Local energies for the three-state quantum Potts model on a bow tie

The bonds ⟨ij⟩ are 1–2, 1–3, 2–3, 3–4, 3–5, 4–5. Each site has one of three colours. A bond with equal colours has energy J, and each change of one site's colour has amplitude −h. Enclose the lowest eigenvalue E₀ for
  (a) J = 4; h = 3
  (b) J = −2; h = 3

Bounds are rounded outwards (lower ones down, upper ones up). Percentages come from the rounded numbers as printed.

(a) No off-diagonal element is positive, so by Perron–Frobenius some ground state is nonnegative and has every symmetry. Up to the site permutations (1 4 2 5) and (1 2), and renaming the colours, the amplitudes (with their weights) are ψ₁ on AAAAA (3), ψ₂ on AAAAB (24), ψ₃ on AAABB (12), ψ₄ on AAABC (12), ψ₅ on AABAA (6), ψ₆ on AABAB (24), ψ₇ on AABAC (24), ψ₈ on AABBC (24), ψ₉ on AABCC (6), ψ₁₀ on ABAAB (24), ψ₁₁ on ABAAC (24), ψ₁₂ on ABABC (48), ψ₁₃ on ABCAB (12). The weight w counts the configurations that share an amplitude. H is symmetric for the squared norm Σ wψ², and ⟨H⟩ = Σ wψ(Hψ)/Σ wψ². On the amplitudes, H acts as
  (Hψ)₁ = 24ψ₁ − 24ψ₂ − 6ψ₅
  (Hψ)₂ = −3ψ₁ + 13ψ₂ − 3ψ₃ − 3ψ₄ − 3ψ₆ − 3ψ₇ − 6ψ₁₀ − 6ψ₁₁
  (Hψ)₃ = −6ψ₂ + 13ψ₃ − 6ψ₄ − 6ψ₆ − 6ψ₈ − 3ψ₉
  (Hψ)₄ = −6ψ₂ − 6ψ₃ + 12ψ₄ − 6ψ₈ − 12ψ₁₂
  (Hψ)₅ = −3ψ₁ + 5ψ₅ − 12ψ₆ − 12ψ₇
  (Hψ)₆ = −3ψ₂ − 3ψ₃ − 3ψ₅ + 8ψ₆ − 6ψ₇ − 3ψ₈ − 6ψ₁₀ − 6ψ₁₂
  (Hψ)₇ = −3ψ₂ − 3ψ₅ − 6ψ₆ + 4ψ₇ − 3ψ₈ − 3ψ₉ − 6ψ₁₂ − 6ψ₁₃
  (Hψ)₈ = −3ψ₃ − 3ψ₄ − 3ψ₆ − 3ψ₇ + 5ψ₈ − 3ψ₉ − 6ψ₁₁ − 6ψ₁₂
  (Hψ)₉ = −6ψ₃ − 12ψ₇ − 12ψ₈ + 8ψ₉
  (Hψ)₁₀ = −6ψ₂ − 6ψ₆ + 5ψ₁₀ − 6ψ₁₁ − 6ψ₁₂ − 3ψ₁₃
  (Hψ)₁₁ = −6ψ₂ − 6ψ₈ − 6ψ₁₀ + 8ψ₁₁ − 12ψ₁₂
  (Hψ)₁₂ = −3ψ₄ − 3ψ₆ − 3ψ₇ − 3ψ₈ − 3ψ₁₀ − 6ψ₁₁ − 2ψ₁₂ − 3ψ₁₃
  (Hψ)₁₃ = −12ψ₇ − 6ψ₁₀ − 12ψ₁₂
The row sums are −6, −14, −14, −18, −22, −22, −26, −22, −22, −22, −22, −26, −30, so E₀ ≥ −30 (Gershgorin).

For any positive ψ, the lowest level is a weighted average of the entry-by-entry ratios Hψ/ψ, as the overlap of ψ with that nonnegative ground state shows. So the least ratio is a lower bound (Barta), while ⟨H⟩ is an upper bound. ψ = (2, 3, 3, 4, 4, 4, 5, 4, 4, 4, 4, 5, 6) gives Hψ = (−48, −63, −63, −72, −94, −94, −115, −94, −94, −94, −94, −115, −144), with ratios −24, −21, −21, −18, −23.5, −23.5, −23, −23.5, −23.5, −23.5, −23.5, −23, −24. The least gives E₀ ≥ −24, and ⟨H⟩ = (−288 − 4536 − 2268 − 3456 − 2256 − 9024 − 13800 − 9024 − 2256 − 9024 − 9024 − 27600 − 10368)/(12 + 216 + 108 + 192 + 96 + 384 + 600 + 384 + 96 + 384 + 384 + 1200 + 432) = −8577/374 ≤ −22.9331.

ψ = (7, 9, 9, 11, 13, 13, 16, 13, 13, 13, 13, 16, 20) gives Hψ = (−126, −207, −198, −246, −304, −298, −374, −295, −298, −301, −298, −368, −462), with ratios of about −18, −23, −22, −22.36, −23.38, −22.92, −23.375, −22.69, −22.92, −23.15, −22.92, −23, −23.1. The least gives E₀ ≥ −304/13 ≥ −23.3847, and ⟨H⟩ = (−2646 − 44712 − 21384 − 32472 − 23712 − 92976 − 143616 − 92040 − 23244 − 93912 − 92976 − 282624 − 110880)/(147 + 1944 + 972 + 1452 + 1014 + 4056 + 6144 + 4056 + 1014 + 4056 + 4056 + 12288 + 4800) ≤ −22.9829.

Hence −23.3847 ≤ E₀ ≤ −22.9829, a gap of 1.7% of the trial energy's depth below the best unsymmetrized configuration (at 0). Numerically (uncertified) E₀ ≈ −22.9878, so the lower bound has 99% of the slack.

(b) Now
  (Hψ)₁ = −12ψ₁ − 24ψ₂ − 6ψ₅
  (Hψ)₂ = −3ψ₁ − 11ψ₂ − 3ψ₃ − 3ψ₄ − 3ψ₆ − 3ψ₇ − 6ψ₁₀ − 6ψ₁₁
  (Hψ)₃ = −6ψ₂ − 11ψ₃ − 6ψ₄ − 6ψ₆ − 6ψ₈ − 3ψ₉
  (Hψ)₄ = −6ψ₂ − 6ψ₃ − 6ψ₄ − 6ψ₈ − 12ψ₁₂
  (Hψ)₅ = −3ψ₁ − 7ψ₅ − 12ψ₆ − 12ψ₇
  (Hψ)₆ = −3ψ₂ − 3ψ₃ − 3ψ₅ − 4ψ₆ − 6ψ₇ − 3ψ₈ − 6ψ₁₀ − 6ψ₁₂
  (Hψ)₇ = −3ψ₂ − 3ψ₅ − 6ψ₆ − 2ψ₇ − 3ψ₈ − 3ψ₉ − 6ψ₁₂ − 6ψ₁₃
  (Hψ)₈ = −3ψ₃ − 3ψ₄ − 3ψ₆ − 3ψ₇ − 7ψ₈ − 3ψ₉ − 6ψ₁₁ − 6ψ₁₂
  (Hψ)₉ = −6ψ₃ − 12ψ₇ − 12ψ₈ − 4ψ₉
  (Hψ)₁₀ = −6ψ₂ − 6ψ₆ − 7ψ₁₀ − 6ψ₁₁ − 6ψ₁₂ − 3ψ₁₃
  (Hψ)₁₁ = −6ψ₂ − 6ψ₈ − 6ψ₁₀ − 4ψ₁₁ − 12ψ₁₂
  (Hψ)₁₂ = −3ψ₄ − 3ψ₆ − 3ψ₇ − 3ψ₈ − 3ψ₁₀ − 6ψ₁₁ − 8ψ₁₂ − 3ψ₁₃
  (Hψ)₁₃ = −12ψ₇ − 6ψ₁₀ − 12ψ₁₂
The row sums are −42, −38, −38, −36, −34, −34, −32, −34, −34, −34, −34, −32, −30, so E₀ ≥ −42.

ψ = (5, 4, 4, 4, 3, 3, 3, 3, 3, 3, 3, 3, 3) gives Hψ = (−174, −137, −137, −126, −108, −108, −99, −108, −108, −108, −108, −99, −90), with ratios −34.8, −34.25, −34.25, −31.5, −36, −36, −33, −36, −36, −36, −36, −33, −30. The least gives E₀ ≥ −36, and ⟨H⟩ = (−2610 − 13152 − 6576 − 6048 − 1944 − 7776 − 7128 − 7776 − 1944 − 7776 − 7776 − 14256 − 3240)/(75 + 384 + 192 + 192 + 54 + 216 + 216 + 216 + 54 + 216 + 216 + 432 + 108) ≤ −34.2287.

ψ = (19, 15, 15, 14, 12, 12, 11, 12, 12, 12, 12, 11, 10) gives Hψ = (−660, −522, −519, −468, −417, −414, −373, −414, −414, −414, −414, −373, −336), with ratios of about −34.74, −34.8, −34.6, −33.43, −34.75, −34.5, −33.91, −34.5, −34.5, −34.5, −34.5, −33.91, −33.6. The least gives E₀ ≥ −174/5 = −34.8, and ⟨H⟩ = (−37620 − 187920 − 93420 − 78624 − 30024 − 119232 − 98472 − 119232 − 29808 − 119232 − 119232 − 196944 − 40320)/(1083 + 5400 + 2700 + 2352 + 864 + 3456 + 2904 + 3456 + 864 + 3456 + 3456 + 5808 + 1200) ≤ −34.3274.

Hence −34.8 ≤ E₀ ≤ −34.3274, a gap of 2.1% of the trial energy's depth below the best unsymmetrized configuration (at −12). Numerically E₀ ≈ −34.3352, so the lower bound has 98% of the slack.